A waveguide of width 2 with two bulges

x | 0 | 6 | 12 | 14 | 18 | 20 | 23 | 24 | 26 | 29 | 33
ceiling | 2 | 1 | 2 | 1 | 1 | 2 | 4 | 2 | 2 | 4 | 2
floor | 0 | 0 | 0 | 0 | 0 | 0 | 0 | 0 | 0 | 0 | 0

Two hard walls run straight between these heights, and level beyond them. Bound the eigenvalues λₙ of −∇² below the continuum.

Bounds are rounded outwards (lower ones down, upper ones up), and all levels with the potential V are rounded down. Gaps and percentages come from the printed numbers, and those over 300% keep two significant digits.

The continuum's edge is π²/4 = 2.467401. A cross-section of width w costs at least V = π²/w², so the lowest level of −f″ + Vf is a lower bound. Trial states f(x) times the local transverse ground state instead see W = V + (π²(a² + ab + b²)/3 + (a − b)²/4)/w², where a and b are the floor's and ceiling's slopes. So every level of −f″ + Wf is an upper bound (Born–Huang).

x | w | a, b | Ww²
0 to 6 | 2 to 1 | 0, −1/6 | 109π²/108 + 1/144 = 9.968
6 to 12 | 1 to 2 | 0, 1/6 | 109π²/108 + 1/144 = 9.968
12 to 14 | 2 to 1 | 0, −1/2 | 13π²/12 + 1/16 = 10.75
14 to 18 | 1 | 0, 0 | π² = 9.870
18 to 20 | 1 to 2 | 0, 1/2 | 13π²/12 + 1/16 = 10.75
20 to 23 | 2 to 4 | 0, 2/3 | 31π²/27 + 1/9 = 11.44
23 to 24 | 4 to 2 | 0, −2 | 7π²/3 + 1 = 24.03
24 to 26 | 2 | 0, 0 | π² = 9.870
26 to 29 | 2 to 4 | 0, 2/3 | 31π²/27 + 1/9 = 11.44
29 to 33 | 4 to 2 | 0, −1/2 | 13π²/12 + 1/16 = 10.75

At the energy edge − κ², the solution that decays on the left starts with f′/f = κ. By Sturm, a level lies lower exactly if f has a node or ends with f′/f < −κ. In unit steps, integrate with each step's least V at κ = 1.3, and with its largest W at κ = 1. The integration carries unrounded values.

to x | w there | least V | f′/f | largest W | f′/f
1 | 11/6 | 2.467 | 1.300 | 2.966 | 1.203
2 | 5/3 | 2.936 | 1.460 | 3.588 | 1.441
3 | 3/2 | 3.553 | 1.658 | 4.430 | 1.712
4 | 4/3 | 4.386 | 1.894 | 5.607 | 2.029
5 | 7/6 | 5.552 | 2.181 | 7.323 | 2.417
6 | 1 | 7.251 | 2.542 | 9.968 | 2.914
7 | 7/6 | 7.251 | 2.544 | 9.968 | 2.916
8 | 4/3 | 5.552 | 2.189 | 7.323 | 2.423
9 | 3/2 | 4.386 | 1.906 | 5.607 | 2.041
10 | 5/3 | 3.553 | 1.674 | 4.430 | 1.731
11 | 11/6 | 2.936 | 1.480 | 3.588 | 1.470
12 | 2 | 2.467 | 1.313 | 2.966 | 1.244
13 | 3/2 | 2.467 | 1.301 | 4.780 | 1.802
14 | 1 | 4.386 | 1.884 | 10.755 | 3.044
15 | 1 | 9.870 | 3.012 | 9.870 | 2.899
16 | 1 | 9.870 | 3.015 | 9.870 | 2.899
17 | 1 | 9.870 | 3.015 | 9.870 | 2.899
18 | 1 | 9.870 | 3.015 | 9.870 | 2.899
19 | 3/2 | 4.386 | 1.919 | 10.755 | 3.047
20 | 2 | 2.467 | 1.338 | 4.780 | 1.844
21 | 8/3 | 1.388 | 0.872 | 2.861 | 1.230
22 | 10/3 | 0.888 | 0.532 | 1.609 | 0.628
23 | 4 | 0.617 | 0.232 | 1.030 | 0.065
24 | 2 | 0.617 | 0.050 | 6.007 | 2.075
25 | 2 | 2.467 | 1.133 | 2.467 | 1.099
26 | 2 | 2.467 | 1.287 | 2.467 | 1.013
27 | 8/3 | 1.388 | 0.866 | 2.861 | 1.164
28 | 10/3 | 0.888 | 0.530 | 1.609 | 0.615
29 | 4 | 0.617 | 0.231 | 1.030 | 0.058
30 | 7/2 | 0.617 | 0.049 | 0.878 | −0.636
31 | 3 | 0.806 | 0.074 | 1.195 | −3.137
32 | 5/2 | 1.097 | 0.340 | 1.721 | node
33 | 2 | 1.579 | 0.770 | 2.689 | –

The first ends above −1.3 with no node, so no level is below 0.7774. The second has a node, so λ₁ ≤ 1.468. These and finer steps give these levels, where with V only the first is a bound:

step | levels with V | with W
1 | 0.9249, 1.103, 1.564, 2.086, 2.244 | 1.353, 2.212, 2.235
1/4 | 1.011, 1.255, 1.713, 2.298, 2.4364 | 1.190, 1.779, 1.976
1/32 | 1.041, 1.315, 1.763, 2.362 | 1.153, 1.686, 1.916

Cutting off a lead 1.5 widths down with a Robin wall of coefficient κ leaves a tail that costs at least its threshold minus κ². So λₙ is at least the smaller of that and the cut region's n-th level, which finite elements bound by Lehmann–Goerisch. The same functions, with tails that decay at the rate κ, give upper bounds. Binding is the edge minus the upper bound.

n | κ | lower | upper | binding/edge | gap/binding
1 | 1.162 | 1.11491 | 1.11492 | 54.8% | 0.00074%
2 | 0.9687 | 1.52877 | 1.52878 | 38.0% | 0.0011%
3 | 0.7713 | 1.87234 | 1.87235 | 24.1% | 0.0017%
4 | 0.1778 | 2.43572 | 2.43575 | 1.28% | 0.095%

Neumann cuts at x = 0 and 33 leave level 5 at or above 2.735, so exactly four levels lie below the edge. Of the binding energies of the first four, in steps of 1/32, V gives 105%, 123%, 118% and 330%, and W gives 97%, 83%, 93% and nothing.